Is there a gap in a weighted Fredkin chain?

Each site of an infinite chain has the states |u⟩, |d⟩, and H = Σhᵢ, where hᵢ acts on 3 consecutive sites as P₁ + P₂ + P₃, with orthogonal projectors on
P₁: 2|udu⟩ − |uud⟩
P₂: 2|dud⟩ − |udd⟩
P₃: the span of |duu⟩, |ddu⟩
Bound Δ, the infimum of the positive spectrum over all finite defects and domain walls between zero-energy states.

All bounds are rounded outwards (lower ones down, upper ones up). The percentage width comes from the printed bounds, as does the percentage after “at least”, which is rounded down.

The moves conserve the count N(d). Up to period 3, the repeating patterns on which no term acts are u and d.

Upper bounds. H maps a finite defect in such patterns only to other shapes and positions of it, and any positive level among these is at least Δ (z is the Bloch phase per step, tried at ±1). A search of hundreds of defects for low levels gave these examples:
- …ddd uuu… cannot move. On it H = 2.
- …uuu d uuu… only hops, in steps of 1. On it 5H = 10 − 2z − 2z⁻¹. At z = 1 this is 6/5.
- …uuu ddd… reaches more than 1000 shapes. Keeping 3, 10, 40, 200, 1000 of them, always adding the narrowest neighbour (widths up to 3, 5, 7, 9, 11), and minimizing ⟨H²⟩/⟨H⟩, which ignores zero modes, gives Δ ≤ 0.511, 0.0454, 0.042277, 0.0422684, 0.0422684.

On 4 sites, h₁+h₂ splits the strings on which it acts into connected classes:
uuud uudu uduu (and 1 more with this spectrum): [[1,−2,0], [−2,5,−2], [0,−2,9]]/5, characteristic polynomial (x − 1)(25x² − 50x + 1), eigenvalues (5 − 2√6)/5, 1, (5 + 2√6)/5
uudd udud: [[2,−4], [−4,8]]/5, eigenvalues 0, 2
uddu duud dudu: [[6,0,−2], [0,6,−2], [−2,−2,8]]/5, eigenvalues 4/5, 6/5, 2
duuu (and 1 more with this spectrum): 1
dduu: 2

On 5 sites, h₁+h₂+h₃ has these classes:
uuuud uuudu uuduu uduuu (and 1 more with this spectrum): [[1,−2,0,0], [−2,5,−2,0], [0,−2,10,−2], [0,0,−2,9]]/5, characteristic polynomial (x − 1)(25x³ − 100x² + 97x − 2), eigenvalues 0.0211, 1, 1.59, 2.39
uuudd uudud uuddu uduud ududu (and 1 more with this spectrum): [[2,−4,0,0,0], [−4,9,0,−2,0], [0,0,7,0,−4], [0,−2,0,10,−2], [0,0,−4,−2,12]]/5, characteristic polynomial 625x⁵ − 5000x⁴ + 14275x³ − 17100x² + 7256x − 152, eigenvalues 0.0221, 0.917, 1.68, 2.38, …
udduu duuud duudu duduu (and 1 more with this spectrum): [[11,0,0,−2], [0,6,−2,0], [0,−2,10,−2], [−2,0,−2,13]]/5, characteristic polynomial 125x⁴ − 1000x³ + 2875x² − 3500x + 1504, eigenvalues 1.02, 1.82, 2.18, 2.98
duuuu (and 1 more with this spectrum): 1
dduuu (and 1 more with this spectrum): 2

Lower bounds. Let εₘ be the least nonzero level of m consecutive terms with open ends. Terms more than 2 apart commute, so their products are ≥ 0, and ‖h‖ ≤ 1. Squaring the block and adding its translates, as Knabe did, then gives Δ ≥ (mεₘ − 2²)/(m − 2), which no length below makes positive. More flexibly, a semidefinite program makes Σᵢⱼhᵢhⱼ/(m − |i − j|) − γΣhᵢ/m + Y⊗1 − 1⊗Y ≥ 0 on the block, where Y acts on the excited states of m − 1 terms, within each class of strings that they connect. Over all translates Y cancels and only distant products are missing, so H² ≥ γH and Δ ≥ γ.
m | largest matrix | εₘ ≥ | in the class of | unknowns in Y | γ | seconds
3 | 5 | 0.0210 | uuuud | 22 | fails (≈ −0.077) | 0.02
4 | 9 | 0.0211 | uuuuud | 74 | 0.0411 | 0.05
5 | 14 | 0.0211 | uuuuuud | 230 | 0.04169 | 0.08
6 | 28 | 0.0211 | uuuuuuud | 762 | 0.042228 | 0.3
7 | 48 | 0.0211 | uuuuuuuud | 2576 | 0.0422657 | 2
8 | 90 | 0.0211 | uuuuuuuuud | – | not run | 0.05
9 | 165 | 0.0211 | uuuuuuuuuud | – | not run | 0.1

What mattered at m = 6. Each version of that inequality is limited by a worst block state (uncertified), whose products at distance 0, 1, … add up to about the best γ, in units of its energy. With Y = 0 it has 3, 16, 31, 31, 16, 3% of its energy on successive terms (averaged over degenerate states), whereas Y forces equal shares.
version | % of its energy in the leading parts of h | products by distance | γ
Y = 0 | P₁: 34.6, P₂: 34.6, P₃: 30.8 | 1.000, −0.995, −0.223, 0.008, 0.0003, ≈0 | none
no products beyond distance 2 | P₃: 34, P₁: 33, P₂: 33 | 1.000, −0.979, −0.088 | none
full | P₃: 36, P₁: 32, P₂: 32 | 1.0000, −0.9668, −0.0874, 0.0955, 0.0005, 0.0004 | 0.042228

So 0.0422657 ≤ Δ ≤ 0.0422684, a width of 0.0064% of the upper bound. The level ε₉ ≤ 0.0212, with 22, 27, 1, <1, ≈0, <1, 1, 27, 22% of its energy on successive terms (averaged over its degenerate states), lies at least 49% below Δ: the ends put it inside the bulk gap.